Ground-state bootstrap of a circuit of four Josephson junctions on three islands

Superconducting islands 1, 2 and 3 and the ground, 0, are joined by the junctions 1–2, 2–0, 2–3 (area 0.5, flux phase π) and 3–0. A junction of the default area, 1, has capacitance C and Josephson energy 2, in units of e²/2C. A further capacitance 2C joins each of 1–0, 2–0 and 3–0. H = 4nᵀc⁻¹n + V, where c is the capacitance matrix in units of C, nⱼ = −i ∂/∂φⱼ counts Cooper pairs, with no cut-off, and
  V = −2 cos φ₂ − 2 cos φ₃ − 2 cos(φ₁ − φ₂) + cos(φ₂ − φ₃).
Bound the ground energy E₀ on both sides.

Bounds, including derived ones, are rounded outwards (lower ones down, upper ones up). Gaps and growth factors come from the printed numbers.

Here c = [3, −1, 0; −1, 4.5, −0.5; 0, −0.5, 3.5], so the charging energy is (62n₁² + 28n₁n₂ + 4n₁n₃ + 42n₂² + 12n₂n₃ + 50n₃²)/43. The ground state is invariant under (φ₁, φ₂, φ₃) → (−φ₁, −φ₂, −φ₃). For an angle θ, write i[H, θ] = 2κm with [θ, m] = i, and V′ = i[m, V]. The stationarity of m sin tθ is the recursion 2κt⟨m cos tθ m⟩ = ⟨V′ sin tθ⟩ − ½κt³⟨cos tθ⟩. For instance, at t = 1:
  θ = φ₁ − φ₂: κ = 76/43, m = (12n₁ − 7n₂ − n₃)/19, V′ = (−14 sin φ₂ − 2 sin φ₃ + 38 sin(φ₁ − φ₂) + 6 sin(φ₂ − φ₃))/19
    ⟨m cos θ m⟩ = (817 + 301⟨cos φ₁⟩ − 129⟨cos(φ₁ − φ₃)⟩ − 722⟨cos(φ₁ − φ₂)⟩ + 43⟨cos(φ₁ − φ₂ + φ₃)⟩ − 43⟨cos(φ₁ − φ₂ − φ₃)⟩ − 301⟨cos(φ₁ − 2φ₂)⟩ − 817⟨cos(2φ₁ − 2φ₂)⟩ + 129⟨cos(φ₁ − 2φ₂ + φ₃)⟩)/2888
  θ = φ₂: κ = 42/43, m = (7n₁ + 21n₂ + 3n₃)/21, V′ = (42 sin φ₂ + 6 sin φ₃ − 28 sin(φ₁ − φ₂) − 18 sin(φ₂ − φ₃))/21
    ⟨m cos θ m⟩ = (903 + 602⟨cos φ₁⟩ − 441⟨cos φ₂⟩ − 387⟨cos φ₃⟩ − 903⟨cos 2φ₂⟩ − 129⟨cos(φ₂ + φ₃)⟩ + 129⟨cos(φ₂ − φ₃)⟩ − 602⟨cos(φ₁ − 2φ₂)⟩ + 387⟨cos(2φ₂ − φ₃)⟩)/1764

For a real periodic F, H is the local energy ε = (H exp F)/exp F plus a positive form in the operators ∂ⱼ − ∂ⱼF. Take
  F = 0.7 cos φ₂ + 0.7 cos φ₃ + 0.5 cos(φ₁ − φ₂) − 0.2 cos(φ₂ − φ₃)
  ∂₁F = −0.5 sin(φ₁ − φ₂)
  ∂₂F = −0.7 sin φ₂ + 0.5 sin(φ₁ − φ₂) + 0.2 sin(φ₂ − φ₃)
  ∂₃F = −0.7 sin φ₃ − 0.2 sin(φ₂ − φ₃)
  ε = (−3364 − 980 cos φ₁ − 5044 cos φ₂ − 4596 cos φ₃ + 240 cos(φ₁ − φ₃) − 4800 cos(φ₁ − φ₂) + 1029 cos 2φ₂ + 294 cos(φ₂ + φ₃) + 2406 cos(φ₂ − φ₃) + 1225 cos 2φ₃ − 140 cos(φ₁ − φ₂ + φ₃) + 140 cos(φ₁ − φ₂ − φ₃) + 980 cos(φ₁ − 2φ₂) − 504 cos(2φ₂ − φ₃) − 616 cos(φ₂ − 2φ₃) + 950 cos(2φ₁ − 2φ₂) − 240 cos(φ₁ − 2φ₂ + φ₃) + 160 cos(2φ₂ − 2φ₃))/4300
A sum of squares proves ε ≥ −3.12, so E₀ ≥ −3.12.

At level L, an operator O combines products of up to L of V's exponentials, and of up to L − 1 with one nⱼ. Every state has ⟨O†O⟩ ≥ 0, and the ground state is stationary and has ⟨O†[H, O]⟩ ≥ 0 too. The least and greatest ⟨H⟩ that they allow bound E₀, by exactly checked semidefinite duals. The gap is from the lower bound to the best trial energy, relative to the energy gained from V, −E₀ ≈ 2.49.

L | operators | lower, from ⟨O†O⟩ alone | lower | upper | gap | seconds
1 | 12 | −2.89 | −2.77 | none | 0.11 | 0.09
2 | 62 | −2.531 | −2.4954 | −1.69 | 0.0035 | 6

Trial states give E₀ ≤ −2.16 (a product state) and E₀ ≤ −2.4867 (all |nⱼ| ≤ 9). With constraints left out at level 2:

restriction | lower | distance from the best trial energy grows by
⟨O†[H, O]⟩ ≥ 0 only at level 1, stationarity kept | −2.529 | ×4.9
no product of two exponentials | −2.549 | ×7.2
no new operator uses φ₁ − φ₂ | −2.61 | ×14
no new operator uses φ₂ − φ₃ | −2.503 | ×1.9
no new operator uses φ₃ | −2.526 | ×4.5

The constraints bound other means too. The last two columns are uncertified.

mean of | certified at level 2, with ⟨H⟩ ≤ the trial energy | an optimum of ⟨O†O⟩ ≥ 0 at level 1 | product state
cos(φ₁ − φ₂) | [0.637, 0.679] | 0.68 | 0.49
cos φ₂ | [0.661, 0.705] | 0.68 | 0.78
cos(φ₂ − φ₃) | [0.313, 0.373] | 0.29 | 0.49
cos φ₃ | [0.584, 0.654] | 0.64 | 0.62
n₁² | [0.277, 0.336] | 0.23 | 0.25
n₁n₂ | [−0.251, −0.209] | −0.17 | 0 within 10⁻⁴
n₃² | [0.227, 0.300] | 0.20 | 0.25

The mean of cos(φ₂ − φ₃) is provably positive, so that term is frustrated. O = −sin φ₂ + 0.6 sin φ₃ − 0.3 sin(φ₁ − φ₂) − 0.1 sin(φ₂ − φ₃) has zero mean, ⟨O[H, O]⟩ ≤ 0.827 and ⟨O²⟩ ≥ 0.689, so E₁ − E₀ ≤ 1.201 (diagonalization gives 0.961). With a flux phase of 0 on junction 2–3 instead, level 2 and a trial state put E₀ in [−3.5915, −3.5824], lower by at least 1.08.